Ground-state bootstrap of an anharmonic well in a magnetic field

A spinless particle of unit mass and charge moves in ℝ², with ħ = 1, in a uniform field B = 2 across the plane. H = ½(p − A)² + V, with A = ½B(−y, x) and
  V = (x² + y²) − 0.1(x² + y²)² − 0.5x²y² + 0.25(x² + y²)³.
Bound the ground energy E₀ on both sides.

Bounds, including those on V and trial energies, are rounded outwards (lower ones down, upper ones up). Widths and growth factors come from the printed numbers.

Expanded,
  H = 0.5p_x² + 0.5p_y² − xp_y + yp_x + 0.25x⁶ + 0.75x⁴y² + 0.75x²y⁴ + 0.25y⁶ − 0.1x⁴ − 0.7x²y² − 0.1y⁴ + 1.5x² + 1.5y².
Means are averaged over the symmetries (x, y) → (−x, −y); y → −y with complex conjugation; (x, y) → (y, −x). The equations of motion are
  i[H, x] = p_x + y
  i[H, y] = p_y − x
  i[H, p_x] = p_y − 1.5x⁵ − 3x³y² − 1.5xy⁴ + 0.4x³ + 1.4xy² − 3x
  i[H, p_y] = −p_x − 1.5x⁴y − 3x²y³ − 1.5y⁵ + 1.4x²y + 0.4y³ − 3y
and stationarity gives
  O = xp_x: ⟨p_x²⟩ + ⟨xp_y⟩ + ⟨yp_x⟩ − 1.5⟨x⁶⟩ − 3⟨x⁴y²⟩ − 1.5⟨x²y⁴⟩ + 0.4⟨x⁴⟩ + 1.4⟨x²y²⟩ − 3⟨x²⟩ = 0
  O = yp_y: ⟨p_y²⟩ − ⟨xp_y⟩ − ⟨yp_x⟩ − 1.5⟨x⁴y²⟩ − 3⟨x²y⁴⟩ − 1.5⟨y⁶⟩ + 1.4⟨x²y²⟩ + 0.4⟨y⁴⟩ − 3⟨y²⟩ = 0
No operator lowers the ground energy, so ⟨O†[H, O]⟩ ≥ 0:
  O = x − iy: −⟨xp_y⟩ + ⟨yp_x⟩ + ⟨x²⟩ + ⟨y²⟩ + 1 ≥ 0
  O = p_x + ip_y: −⟨p_x²⟩ − ⟨p_y²⟩ + 1.5⟨x⁵p_y⟩ − 1.5⟨x⁴yp_x⟩ + 3⟨x³y²p_y⟩ − 3⟨x²y³p_x⟩ + 1.5⟨xy⁴p_y⟩ − 1.5⟨y⁵p_x⟩ − 0.4⟨x³p_y⟩ + 1.4⟨x²yp_x⟩ − 1.4⟨xy²p_y⟩ + 0.4⟨y³p_x⟩ + 3⟨xp_y⟩ − 3⟨yp_x⟩ + 4.5⟨x⁴⟩ + 9⟨x²y²⟩ + 4.5⟨y⁴⟩ − 1.3⟨x²⟩ − 1.3⟨y²⟩ + 3 ≥ 0
  O = p_x − ip_y: ⟨p_x²⟩ + ⟨p_y²⟩ − 1.5⟨x⁵p_y⟩ + 1.5⟨x⁴yp_x⟩ − 3⟨x³y²p_y⟩ + 3⟨x²y³p_x⟩ − 1.5⟨xy⁴p_y⟩ + 1.5⟨y⁵p_x⟩ + 0.4⟨x³p_y⟩ − 1.4⟨x²yp_x⟩ + 1.4⟨xy²p_y⟩ − 0.4⟨y³p_x⟩ − 3⟨xp_y⟩ + 3⟨yp_x⟩ + 4.5⟨x⁴⟩ + 9⟨x²y²⟩ + 4.5⟨y⁴⟩ − 1.3⟨x²⟩ − 1.3⟨y²⟩ + 3 ≥ 0
  O = p_x − ix: −⟨p_x²⟩ + ⟨xp_y⟩ − ⟨yp_x⟩ − 1.5⟨x⁶⟩ − 3⟨x⁴y²⟩ − 1.5⟨x²y⁴⟩ + 4.15⟨x⁴⟩ + 5.9⟨x²y²⟩ + 0.75⟨y⁴⟩ − 3.6⟨x²⟩ − 0.7⟨y²⟩ + 2 ≥ 0
  O = p_y − iy: −⟨p_y²⟩ + ⟨xp_y⟩ − ⟨yp_x⟩ − 1.5⟨x⁴y²⟩ − 3⟨x²y⁴⟩ − 1.5⟨y⁶⟩ + 0.75⟨x⁴⟩ + 5.9⟨x²y²⟩ + 4.15⟨y⁴⟩ − 0.7⟨x²⟩ − 3.6⟨y²⟩ + 2 ≥ 0
Products of x and p are Weyl-ordered.

The lowest Landau level and V ≥ −0.001, which a sum of squares proves, give E₀ ≥ 0.999. With mixed moments, H equals 1.783 + v†Gv, where the positive pivots of G's Gaussian elimination show that it is a sum of squares:
  v = (p_y, ip_x, iy³, ix²y, x³, iy, x), G = [0.5, −0.256, −0.12, −0.066, 0, −0.877, −0.5; −0.256, 0.5, 0, 0, 0.075, 0.5, 0.906; −0.12, 0, 0.25, 0.375, −0.0126, −0.05, 0.012; −0.066, 0, 0.375, 0.75, −0.007, −0.35, 0.006; 0, 0.075, −0.0126, −0.007, 0.25, 0.01, −0.05; −0.877, 0.5, −0.05, −0.35, 0.01, 1.86, 0.966; −0.5, 0.906, 0.012, 0.006, −0.05, 0.966, 1.791], pivots ≈ 0.50, 0.37, 0.21, 0.15, 0.23, 0.0034, 0.0041
So E₀ ≥ 1.783.

By themselves, squares O†O with O above weight 3 add nothing, since their leading terms can't cancel. They count in the rows that impose both ⟨O†O⟩ ≥ 0 and ⟨O†[H, O]⟩ ≥ 0. The weights are 1 for x and y and 3 for each momentum. The table has the least and greatest ⟨H⟩ that the constraints allow, for all O up to a weight, from exactly checked semidefinite duals. The width between them is relative to E₀ − min V ≈ 1.84.

constraints | free moments | lower | upper | width | seconds
squares only | 9 | 1.793 | none | — | 0.02
both, weight 3 | 11 | 1.793 | 2.05 | 0.14 | 0.04
both, weight 4 | 18 | 1.8299 | 1.861 | 0.017 | 0.07
both, weight 5 | 28 | 1.83891 | 1.8402 | 7.0×10⁻⁴ | 0.1
both, weight 6 | 37 | 1.8391010 | 1.839124 | 1.3×10⁻⁵ | 0.6
both, weight 7 | 52 | 1.83911046 | 1.83911050 | 2.2×10⁻⁸ | 1

A trial state with 46 oscillator states a mode gives E₀ ≤ 1.83911048. With constraints left out at weight 4, each bound's distance from the opposite end of the best interval, [1.83911046, 1.83911048], grows by the factor in brackets:

restriction | lower | upper
momenta appear in no product | 1.793 (×5.0) | 2.04 (×9.2)
no O above weight 3 mixes variables | 1.793 (×5.0) | 2.01 (×7.8)
⟨O†[H, O]⟩ ≥ 0 only to weight 3, stationarity kept | 1.793 (×5.0) | 1.867 (×1.3)
⟨O†O⟩ only to weight 3 | 1.793 (×5.0) | 2.05 (×9.6)

With ⟨H⟩ at most the trial state's energy, the constraints bound other means, beside uncertified values.

mean of | certified at weight 4 | an optimum with squares only
L = xp_y − yp_x | [−0.004, 0.012] | 0.00029
x² + y² | [0.482, 0.496] | 0.51
(x² + y²)² | [0.450, 0.485] | 0.52

The trial states (x + iy)ᵐ exp(−(x² + y²)/4v) have energies
  m = 0: 0.25/v + 3v − 1.3v² + 12v³ ≤ 1.853 at v = 0.24
  m = 1: 0.5/v − 1 + 6v − 3.9v² + 48v³ ≤ 2.914 at v = 0.21
At B = 0, weight 4 and a trial state put the ground energy in [1.567, 1.582], so the diamagnetic shift is in [0.2571, 0.2722]. In other fields, at weight 4:

B | E₀ | ⟨xp_y − yp_x⟩
1 | [1.636, 1.668] | [−0.007, 0.017]
3 | [2.122, 2.150] | [−0.003, 0.034]
4 | [2.484, 2.507] | [−0.001, 0.039]